Free energy of a spin-1 Heisenberg cluster on a ring of 5

Quantum spins a, b, c, d, e of size 1 have H = ΣJ S·S′ = a·b + b·c + c·d + d·e + 3 a·e. With ħ and Boltzmann's constant 1, bound F = −T ln Z at T = 2.

Bounds are rounded outwards (lower ones down, upper ones up), and the gaps between them come from the printed numbers.

There are 3⁵ = 243 states. With X = S(S + 1) = 2, the means mₙ of Hⁿ over them are m₁ = 0, m₂ = ΣJ²XX′/3 = (4×2² + 9×2²)/3 = 52/3 and, with no triangles, m₃ = −ΣJ³XX′/6 = −(4×2² + 27×2²)/6 = −62/3. Exact integer traces give the next ones as 1912/3, −17050/9, 295888/9, −4163558/27.

Adding angular momenta, b·(a + c) ≥ −3, 3 a·e ≥ −6 and d·(c + e) ≥ −3, so H ≥ −12. Parallel spins give the ceiling 7.

Z/243 is the mean over the spectrum of φ(x) = exp(−(1/2)x), whose derivatives alternate in sign. A Gauss, Radau or Lobatto rule replaces the spectrum by a few weighted nodes with the same first K moments. It fixes none, one or both of those two ends as nodes, and the others are the roots of an orthogonal polynomial. By Hermite's remainder it overestimates Z if it has a node at −12, and otherwise underestimates it.
K = 2: Radau gives (13/121) φ(−12) + (108/121) φ(13/9) ≈ 43.34 + 0.43, so F ≥ −18.545.
   Radau gives (147/199) φ(−52/21) + (52/199) φ(7) ≈ 2.5478 + 0.0079, so F ≤ −12.862.
K = 3: Lobatto gives 0.049732 φ(−12) + 0.7578 φ(−99/100) + 0.19243 φ(7) ≈ 20.06 + 1.24 + 0.01, so F ≥ −17.105.
   Gauss, from the roots of 78x² + 93x − 1352, gives 0.4291 φ(−4.802) + 0.5709 φ(3.610) ≈ 4.735 + 0.094, so F ≤ −14.135.
K = 4: Radau, from the roots of 626x² − 458x − 9111, gives 0.02011 φ(−12) + 0.5052 φ(−3.467) + 0.4747 φ(4.198) ≈ 8.11 + 2.86 + 0.06, so F ≥ −15.788.
   Radau, from the roots of 3121x² + 13557x − 29742, gives 0.29214 φ(−5.9464) + 0.59618 φ(1.6026) + 0.1117 φ(7) ≈ 5.713 + 0.268 + 0.003, so F ≤ −14.564.
K = 5: Lobatto, from the roots of 385497x² + 951949x − 4388994, gives 0.009966 φ(−12) + 0.366174 φ(−4.82772) + 0.5342 φ(2.358) + 0.08965 φ(7) ≈ 4.0206 + 4.0927 + 0.1643 + 0.0027, so F ≥ −15.214.
   Gauss, from the roots of x³ + 2.48625x² − 33.8049x − 22.4283, gives 0.187706 φ(−6.90917) + 0.4937 φ(−0.6410) + 0.3186 φ(5.064) ≈ 5.9400 + 0.6802 + 0.0253, so F ≤ −14.774.
K = 6: Radau, from the roots of x³ − 0.097426x² − 31.915x + 15.175, gives 0.0053428 φ(−12) + 0.26415 φ(−5.8268) + 0.4781 φ(0.4782) + 0.2524 φ(5.446) ≈ 2.155 + 4.865 + 0.376 + 0.017, so F ≥ −14.993.
   Radau, from the roots of x³ + 6.89857x² − 14.6386x − 64.4761, gives 0.11555 φ(−7.7127) + 0.3934 φ(−2.513) + 0.4241 φ(3.327) + 0.06698 φ(7) ≈ 5.465 + 1.382 + 0.080 + 0.002, so F ≤ −14.857.

Twenty traces took 0.02 s. Gaps are relative to −T ln 243 − F, which is 3.90 at the last row's midpoint, and K = 11 is skipped.
K | F ≥ | F ≤ | gap
6 | −14.993 | −14.857 | 3.5%
7 | −14.908 | −14.876 | 0.82%
8 | −14.8910 | −14.8836 | 0.19%
9 | −14.8862 | −14.8848 | 0.036%
10 | −14.88543 | −14.88515 | 0.0072%
12 | −14.8852206 | −14.8852138 | 0.00017%
13 | −14.88521536 | −14.88521468 | 1.7×10⁻⁵%
For the lower bound at K = 6, the bond-by-bond floor −14 gives −15.069, and the floor −9.44 from a certified diagonalization gives −14.920.

The susceptibility has χT = tr M²e^(−H/T)/Z, with M = ΣSᶻ. The same rules bound that trace, on the spectrum weighted by M², and it is divided by the opposite bound on Z. The mean of M² over all states is ΣX/3 = 10/3, that of M²H is (2/9)ΣJXX′ = 56/9, and higher powers of H give 188/3, 5372/27, 57940/27, 1786732/243. With K = 12:
T | F ≥ | F ≤ | χT ≥ | χT ≤
8 | −45.058 | −45.057 | 2.610 | 2.611
4 | −24.162 | −24.161 | 2.045 | 2.046
2 | −14.886 | −14.885 | 1.359 | 1.360
1 | −11.317 | −11.312 | 0.800 | 0.808
1/2 | −10.33 | −10.07 | 0.30 | 1.27